The anatomy of a DQG certificate for tetrafluorohydrazine (N₂F₄), (4e, 4o)

The model geometry is C2, with these bond lengths in Å: N1–F1, N2–F3 1.42; N1–F2, N2–F4 1.36; N1–N2 1.30. Angles: F1–N1–N2 118°, F2–N1–N2 110°. Dihedrals: F1–N1–N2–F3 −41°, F2–N1–N2–F3 77°. H is the Coulomb Hamiltonian of 4 electrons in the 4 natural orbitals of a ¹A CASSCF/cc-pVDZ solution, with 23 inner orbitals (12 a, 11 b) kept full. This finite model is defined by its integrals in double precision, and its lower bounds say nothing about the continuum.

Orbitals (C2 labels; main atomic weights):
1 (a): σ(N1–F1, N2–F3); F1/F3 2p 58%, N 2p 36%
2 (b): σ(N1–F1, N2–F3); F1/F3 2p 66%, N 2p 30%
3 (a): σ*(N1–F1, N2–F3); N 2p 39%, F1/F3 2p 37%
4 (b): mixed; N 2p 49%, F1/F3 2p 30%

The determinant Φ with occupations |2200⟩ lies at −506.2995 hartree. E is H's lowest singlet eigenvalue, in millihartree (mEh) from there, and −E will be called the correlation energy. Which spin and symmetry blocks of the D, Q and G conditions carry the lower bound, and which squares hold its slack?

Energy bounds are rounded outwards (lower ones down, upper ones up). The gaps and percentages that follow come from the printed numbers, except the channels' shares in Φ and Ψ, which are rounded to add up to 100%.

⟨H⟩ is linear in the one- and two-electron density matrices (the moments), so its minimum under conditions that every state obeys is a lower bound, here certified in interval arithmetic. The minimizing moments are called the optimum. With annihilators a, occupations n = a†a and their total N, ⟨B†B⟩ ≥ 0 for any linear combination B of monomials aa (D), a†a† (Q) or a†a (G). For aaa (T1) or a†aa (T2), the three-electron terms cancel in ⟨B†B + BB†⟩ ≥ 0. T2′ is ⟨B†B + CC†⟩ ≥ 0, where C is of type a†aa and B adds single annihilators to it. The moments are spin-invariant, and obey the sum rules ⟨X(N − 4)⟩ = ⟨XS_z⟩ = 0 for X = 1 or a†a. So the 4 electrons form 3 singlet and 3 triplet pairs, as do the 4 holes. The singlet operators are P(p,q) = (a_p↑a_q↓ + a_q↑a_p↓)/√2, P(p,p) = a_p↑a_p↓ and C(p,q) = (a†_p↑a_q↑ + a†_p↓a_q↓)/√2, and the triplets are represented by R(p,q) = a_p↑a_q↑ and M(p,q) = a†_p↑a_q↓. Each condition thus splits into a singlet and a triplet channel, which are matrices with a row for each operator.

Full CI (12 ¹A functions) gives a state Ψ with the leading weights |2200⟩ 0.946, |1111⟩ 0.026, |2020⟩ 0.0087, |0220⟩ 0.0072, |2002⟩ 0.0068, |0202⟩ 0.0045 and occupations 1.949, 1.941, 0.059, 0.050. Ψ proves E ≤ −81.8299 and is numerically exact, so a lower bound's gap to that is its own slack. DQG gives E ≥ −81.9911 in 0.04 s, a gap of 0.1612 mEh, or 0.20% of the correlation energy.

The multipliers found write H − L = Σ w B†B, with L the bound and w ≥ 0 in mEh, up to the sum rules and the spin average. So in Φ the squares add up to −L = 81.9911 mEh. These are the largest, with the leading terms of each normalized B (all such details are uncertified).
block | terms of B that annihilate Φ | its other terms | w | ⟨B†B⟩ in Φ | product
G singlet A | 0.70 C(1,3) + 0.69 C(2,4) + … | 0.13 C(3,1) + 0.13 C(4,2) + … | 975 | 0.032 | 31.2
G singlet B | 0.45 C(2,3) + 0.44 C(3,4) + 0.43 C(1,2) + … | 0.07 C(3,2) + 0.06 C(4,1) | 1713 | 0.0080 | 13.7
G triplet B | 0.47 M(3,4) + 0.43 M(1,2) + 0.41 M(2,3) + … | −0.08 M(3,2) − 0.06 M(4,1) | 841 | 0.0099 | 8.33
G triplet A | 0.72 M(1,3) + 0.68 M(2,4) + … | −0.11 M(3,1) − 0.11 M(4,2) | 284 | 0.024 | 6.82
That is 73% of the sum.

In Ψ they add up to the gap, and the bound would be exact if every B annihilated Ψ. These are the largest there.
block | terms of B that annihilate Φ | its other terms | w | ⟨B†B⟩ in Ψ | product
G singlet A | 0.70 C(1,3) + 0.69 C(2,4) + … | 0.13 C(3,1) + 0.13 C(4,2) + … | 975 | 0.000041 | 0.0400
G singlet B | 0.45 C(2,3) + 0.44 C(3,4) + 0.43 C(1,2) + … | 0.07 C(3,2) + 0.06 C(4,1) | 1713 | 0.000013 | 0.0223
G triplet B | 0.47 M(3,4) + 0.43 M(1,2) + 0.41 M(2,3) + … | −0.08 M(3,2) − 0.06 M(4,1) | 841 | 0.000025 | 0.0210
G singlet B | 0.69 C(1,4) + 0.43 C(2,3) − 0.32 C(1,2) + … | 0.09 C(3,2) + 0.08 C(4,1) | 470 | 0.000031 | 0.0146
That is 61% of the sum.

Each channel's share of those two sums, over all its squares before rounding, and the bound without it:
channel | rows | in Φ | in Ψ | E ≥ without it | factor on the gap
D singlet | 10 | 11% | 15% | −82.150 | ×1.99
D triplet | 6 | < 1% | < 1% | −81.9911 | ×1.00
Q singlet | 10 | 7% | 11% | −82.0288 | ×1.23
Q triplet | 6 | < 1% | < 1% | −81.9911 | ×1.00
G singlet | 16 | 63% | 53% | −107.7 | ×160
G triplet | 16 | 19% | 21% | −82.234 | ×2.51

Without the G singlet, the optimum violates G, for example on orbitals 1, 2 [σ(N1–F1, N2–F3)], 3 [σ*(N1–F1, N2–F3)] and 4 [mixed]. Take B₁ = a†₃↓a₁↓, B₂ = a†₄↓a₂↓ and B₃ = a†₁↑a₃↑.
rounded mean of | Ψ | optimum
B₁†B₁ = n₁↓(1−n₃↓) = n₁↓ − n₁↓n₃↓ | 0.960 | 0.965
B₂†B₂ = n₂↓(1−n₄↓) = n₂↓ − n₂↓n₄↓ | 0.960 | 0.965
B₃†B₃ = (1−n₁↑)n₃↑ = n₃↑ − n₁↑n₃↑ | 0.015 | 0.035
B₁†B₂ = a†₁↓a₃↓a†₄↓a₂↓ = −a†₁↓a†₄↓a₃↓a₂↓ | 0.014 | 0.000
B₁†B₃ = a†₁↓a₃↓a†₁↑a₃↑ = a†₁↑a†₁↓a₃↓a₃↑ | −0.085 | −0.184
B₂†B₃ = a†₂↓a₄↓a†₁↑a₃↑ = a†₁↑a†₂↓a₄↓a₃↑ | −0.085 | −0.184
For B = B₁ + B₂ + 4B₃, the last column gives ⟨B†B⟩ = 0.965 + 0.965 + 16×0.035 + 2×0.000 − 8×0.184 − 8×0.184 = −0.454, against 0.828 in Ψ.

Without the G triplet, the optimum violates G, for example on orbitals 1, 2 [σ(N1–F1, N2–F3)]. Take B₁ = a†₂↑a₁↓ and B₂ = a†₁↑a₂↓.
rounded mean of | Ψ | optimum
B₁†B₁ = n₁↓(1−n₂↑) = n₁↓ − n₁↓n₂↑ | 0.0155 | 0.0144
B₂†B₂ = (1−n₁↑)n₂↓ = n₂↓ − n₁↑n₂↓ | 0.0118 | 0.0092
B₁†B₂ = a†₁↓a₂↑a†₁↑a₂↓ = −a†₁↑a†₁↓a₂↓a₂↑ | −0.0134 | −0.0125
In the last column the cross term's size exceeds the Cauchy–Schwarz limit √(0.0144×0.0092) = 0.0115. For B = B₁ + B₂, ⟨B†B⟩ = 0.0144 + 0.0092 − 2×0.0125 = −0.0014, against 0.0005 in Ψ.

Without the D singlet, the optimum violates D, for example on orbitals 1, 2 [σ(N1–F1, N2–F3)] and 4 [mixed]. Take B₁ = a₁↓a₁↑, B₂ = a₂↓a₂↑ and B₃ = a₄↓a₄↑.
rounded mean of | Ψ | optimum
B₁†B₁ = n₁↑n₁↓ | 0.961 | 0.963
B₂†B₂ = n₂↑n₂↓ | 0.958 | 0.960
B₃†B₃ = n₄↑n₄↓ | 0.012 | 0.009
B₁†B₂ = a†₁↑a†₁↓a₂↓a₂↑ | 0.013 | 0.014
B₁†B₃ = a†₁↑a†₁↓a₄↓a₄↑ | −0.068 | −0.075
B₂†B₃ = a†₂↑a†₂↓a₄↓a₄↑ | −0.082 | −0.083
For B = B₁ + B₂ + 10B₃, the last column gives ⟨B†B⟩ = 0.963 + 0.960 + 100×0.009 + 2×0.014 − 20×0.075 − 20×0.083 = −0.309, against 0.145 in Ψ.

Without the Q singlet, the optimum violates Q, for example on orbitals 1 [σ(N1–F1, N2–F3)], 3 [σ*(N1–F1, N2–F3)] and 4 [mixed]. Take B₁ = a†₄↑a†₄↓, B₂ = a†₃↑a†₃↓ and B₃ = a†₁↑a†₁↓.
rounded mean of | Ψ | optimum
B₁†B₁ = (1−n₄↑)(1−n₄↓) = 1 − n₄↑ − n₄↓ + n₄↑n₄↓ | 0.9618 | 0.9633
B₂†B₂ = (1−n₃↑)(1−n₃↓) = 1 − n₃↑ − n₃↓ + n₃↑n₃↓ | 0.9572 | 0.9586
B₃†B₃ = (1−n₁↑)(1−n₁↓) = 1 − n₁↑ − n₁↓ + n₁↑n₁↓ | 0.0124 | 0.0113
B₁†B₂ = a₄↓a₄↑a†₃↑a†₃↓ = a†₃↑a†₃↓a₄↓a₄↑ | 0.0134 | 0.0147
B₁†B₃ = a₄↓a₄↑a†₁↑a†₁↓ = a†₁↑a†₁↓a₄↓a₄↑ | −0.0680 | −0.0755
B₂†B₃ = a₃↓a₃↑a†₁↑a†₁↓ = a†₁↑a†₁↓a₃↓a₃↑ | −0.0846 | −0.0848
For B = B₁ + B₂ + 10B₃, the last column gives ⟨B†B⟩ = 0.9633 + 0.9586 + 100×0.0113 + 2×0.0147 − 20×0.0755 − 20×0.0848 = −0.1247, against 0.1338 in Ψ.

Dropping a single symmetry block of G gives these lower bounds, and factors on the gap.
symmetry | rows | singlet | triplet
A | 8 | −107.7 (×160) | −82.127 (×1.84)
B | 8 | −86.43 (×28.5) | −82.231 (×2.49)

Adding three-index channels to DQG, one at a time:
added | rows | E ≥ | gap closed | seconds
T1 doublet | 20 | −81.8425 | 92% | 0.03
T1 quartet | 4 | −81.9911 | 0% | 0.02
T2′ doublet | 68 | −81.8300 | 99.9% | 0.04
T2′ quartet | 24 | −81.8425 | 92% | 0.03
all four | 116 | −81.8300 | 99.9% | 0.05